Frustration among eleven commuting Pauli strings on six qubits

Each site has a spin ½ with Pauli matrices X, Y, Z, and a string is a product of these. Using the relations among its commuting terms, find the lowest eigenvalue E₀ of
  (a) H = Z₁X₂ − Z₁Z₄ − Z₁Z₅ − Z₁Z₆ + X₂Z₄ + X₂Z₅ − Y₃Z₅ + Y₃Z₆ − Z₄Z₅ − Z₄Z₆ + Z₅Z₆
  (b) H = −2X₁X₂ − 2X₁Z₄ − 3X₁Z₅ − 3X₁X₆ + 3X₂X₃ − 2X₂Z₄ + 3X₂Z₅ − 3X₃X₆ + 2Z₄Z₅ − 3Z₄X₆ − Z₅X₆
  (c) H = 3Z₁Z₂ − 2Z₁X₃ + 2Z₁Z₄ − 3Z₁X₅ + 2Z₂X₃ − Z₂Z₄ − 3Z₂X₅ + 2Z₂Z₆ + 2Z₄X₅ − 3Z₄Z₆ − X₃Z₄X₅Z₆
  (d) H = −2Z₁X₂ − Z₁X₄ + 3Z₁Z₆ − 3X₂Z₃ − 2X₂Y₅ − 2X₂Z₆ + 3Z₃X₄ − 2Z₃Y₅ − X₄Y₅ − 3X₄Z₆ − 3Y₅Z₆

(a) Give each string the sign that H favours: g₁ = −Z₁X₂, g₂ = Z₁Z₄, g₃ = Z₁Z₅, g₄ = Z₁Z₆, g₅ = −X₂Z₄, g₆ = −X₂Z₅, g₇ = Y₃Z₅, g₈ = −Y₃Z₆, g₉ = Z₄Z₅, g₁₀ = Z₄Z₆, g₁₁ = −Z₅Z₆. With the projectors uₖ = (1 − gₖ)/2,
  H = −11 + 2u₁ + 2u₂ + 2u₃ + 2u₄ + 2u₅ + 2u₆ + 2u₇ + 2u₈ + 2u₉ + 2u₁₀ + 2u₁₁.

Where a product is −1, at least one factor is −1. Among the frustrated products are
  g₃g₄g₁₁ = (Z₅Z₆)(−Z₅Z₆) = −1, so u₃ + u₄ + u₁₁ ≥ 1
  g₇g₈g₉g₁₀ = (−Z₅Z₆)(Z₄Z₅)(Z₄Z₆) = (−Z₄Z₆)(Z₄Z₆) = −1, so u₇ + u₈ + u₉ + u₁₀ ≥ 1
With weights 2 and 2 they add up to 2u₃ + 2u₄ + 2u₇ + 2u₈ + 2u₉ + 2u₁₀ + 2u₁₁ ≥ 4. No coefficient exceeds H's, so E₀ ≥ −11 + 4 = −7.

The strings g₁, g₂, g₃, g₄ and g₇ are independent, so some state has g₁ = g₂ = g₃ = g₄ = g₇ = 1. In it
  g₅ = g₁g₂ = 1
  g₆ = g₁g₃ = 1
  g₈ = −g₃g₄g₇ = −1
  g₉ = g₂g₃ = 1
  g₁₀ = g₂g₄ = 1
  g₁₁ = −g₃g₄ = −1
It pays for g₈ and g₁₁, and has energy −11 + 2 + 2 = −7. The bounds meet, so E₀ = −7.

(b) Let g₁ = X₁X₂, g₂ = X₁Z₄, g₃ = X₁Z₅, g₄ = X₁X₆, g₅ = −X₂X₃, g₆ = X₂Z₄, g₇ = −X₂Z₅, g₈ = X₃X₆, g₉ = −Z₄Z₅, g₁₀ = Z₄X₆, g₁₁ = Z₅X₆. Then
  H = −27 + 4u₁ + 4u₂ + 6u₃ + 6u₄ + 6u₅ + 4u₆ + 6u₇ + 6u₈ + 4u₉ + 6u₁₀ + 2u₁₁.

Among the frustrated products are
  g₁g₃g₇ = (X₂Z₅)(−X₂Z₅) = −1, so u₁ + u₃ + u₇ ≥ 1
  g₂g₃g₉ = (Z₄Z₅)(−Z₄Z₅) = −1, so u₂ + u₃ + u₉ ≥ 1
  g₉g₁₀g₁₁ = (−Z₅X₆)(Z₅X₆) = −1, so u₉ + u₁₀ + u₁₁ ≥ 1
  g₅g₆g₈g₁₀ = (−X₃Z₄)(X₃X₆)(Z₄X₆) = (−Z₄X₆)(Z₄X₆) = −1, so u₅ + u₆ + u₈ + u₁₀ ≥ 1
With weights 4, 2, 2 and 4 they add up to 4u₁ + 2u₂ + 6u₃ + 4u₅ + 4u₆ + 4u₇ + 4u₈ + 4u₉ + 6u₁₀ + 2u₁₁ ≥ 12, so E₀ ≥ −27 + 12 = −15.

The strings g₁, g₂, g₃, g₄ and g₅ are independent, so some state has g₁ = −1, g₂ = g₃ = g₄ = g₅ = 1. In it
  g₆ = g₁g₂ = −1
  g₇ = −g₁g₃ = 1
  g₈ = −g₁g₄g₅ = 1
  g₉ = −g₂g₃ = −1
  g₁₀ = g₂g₄ = 1
  g₁₁ = g₃g₄ = 1
It pays for g₁, g₆ and g₉, and has energy −27 + 4 + 4 + 4 = −15. The bounds meet, so E₀ = −15.

(c) Let g₁ = −Z₁Z₂, g₂ = Z₁X₃, g₃ = −Z₁Z₄, g₄ = Z₁X₅, g₅ = −Z₂X₃, g₆ = Z₂Z₄, g₇ = Z₂X₅, g₈ = −Z₂Z₆, g₉ = −Z₄X₅, g₁₀ = Z₄Z₆, g₁₁ = X₃Z₄X₅Z₆. Then
  H = −24 + 6u₁ + 4u₂ + 4u₃ + 6u₄ + 4u₅ + 2u₆ + 6u₇ + 4u₈ + 4u₉ + 6u₁₀ + 2u₁₁.

Among the frustrated products are
  g₁g₄g₇ = (−Z₂X₅)(Z₂X₅) = −1, so u₁ + u₄ + u₇ ≥ 1
  g₆g₈g₁₀ = (−Z₄Z₆)(Z₄Z₆) = −1, so u₆ + u₈ + u₁₀ ≥ 1
  g₅g₈g₉g₁₁ = (X₃Z₆)(−Z₄X₅)(X₃Z₄X₅Z₆) = (−X₃Z₄X₅Z₆)(X₃Z₄X₅Z₆) = −1, so u₅ + u₈ + u₉ + u₁₁ ≥ 1
With weights 6, 2 and 2 they add up to 6u₁ + 6u₄ + 2u₅ + 2u₆ + 6u₇ + 4u₈ + 2u₉ + 2u₁₀ + 2u₁₁ ≥ 10, so E₀ ≥ −24 + 10 = −14.

The strings g₁, g₂, g₃, g₄ and g₈ are independent, so some state has g₁ = g₂ = g₃ = g₄ = 1, g₈ = −1. In it
  g₅ = g₁g₂ = 1
  g₆ = g₁g₃ = 1
  g₇ = −g₁g₄ = −1
  g₉ = g₃g₄ = 1
  g₁₀ = −g₁g₃g₈ = 1
  g₁₁ = −g₁g₂g₃g₄g₈ = 1
It pays for g₇ and g₈, and has energy −24 + 6 + 4 = −14. The bounds meet, so E₀ = −14.

(d) Let g₁ = Z₁X₂, g₂ = Z₁X₄, g₃ = −Z₁Z₆, g₄ = X₂Z₃, g₅ = X₂Y₅, g₆ = X₂Z₆, g₇ = −Z₃X₄, g₈ = Z₃Y₅, g₉ = X₄Y₅, g₁₀ = X₄Z₆, g₁₁ = Y₅Z₆. Then
  H = −25 + 4u₁ + 2u₂ + 6u₃ + 6u₄ + 4u₅ + 4u₆ + 6u₇ + 4u₈ + 2u₉ + 6u₁₀ + 6u₁₁.

Among the frustrated products are
  g₁g₃g₆ = (−X₂Z₆)(X₂Z₆) = −1, so u₁ + u₃ + u₆ ≥ 1
  g₂g₃g₁₀ = (−X₄Z₆)(X₄Z₆) = −1, so u₂ + u₃ + u₁₀ ≥ 1
  g₄g₅g₇g₉ = (Z₃Y₅)(−Z₃X₄)(X₄Y₅) = (−X₄Y₅)(X₄Y₅) = −1, so u₄ + u₅ + u₇ + u₉ ≥ 1
  g₇g₈g₁₀g₁₁ = (−X₄Y₅)(X₄Z₆)(Y₅Z₆) = (−Y₅Z₆)(Y₅Z₆) = −1, so u₇ + u₈ + u₁₀ + u₁₁ ≥ 1
With weights 4, 2, 2 and 4 they add up to 4u₁ + 2u₂ + 6u₃ + 2u₄ + 2u₅ + 4u₆ + 6u₇ + 4u₈ + 2u₉ + 6u₁₀ + 4u₁₁ ≥ 12, so E₀ ≥ −25 + 12 = −13.

The strings g₁, g₂, g₃, g₄ and g₅ are independent, so some state has g₁ = g₂ = g₄ = g₅ = 1, g₃ = −1. In it
  g₆ = −g₁g₃ = 1
  g₇ = −g₁g₂g₄ = −1
  g₈ = g₄g₅ = 1
  g₉ = g₁g₂g₅ = 1
  g₁₀ = −g₂g₃ = 1
  g₁₁ = −g₁g₃g₅ = 1
It pays for g₃ and g₇, and has energy −25 + 6 + 6 = −13. The bounds meet, so E₀ = −13.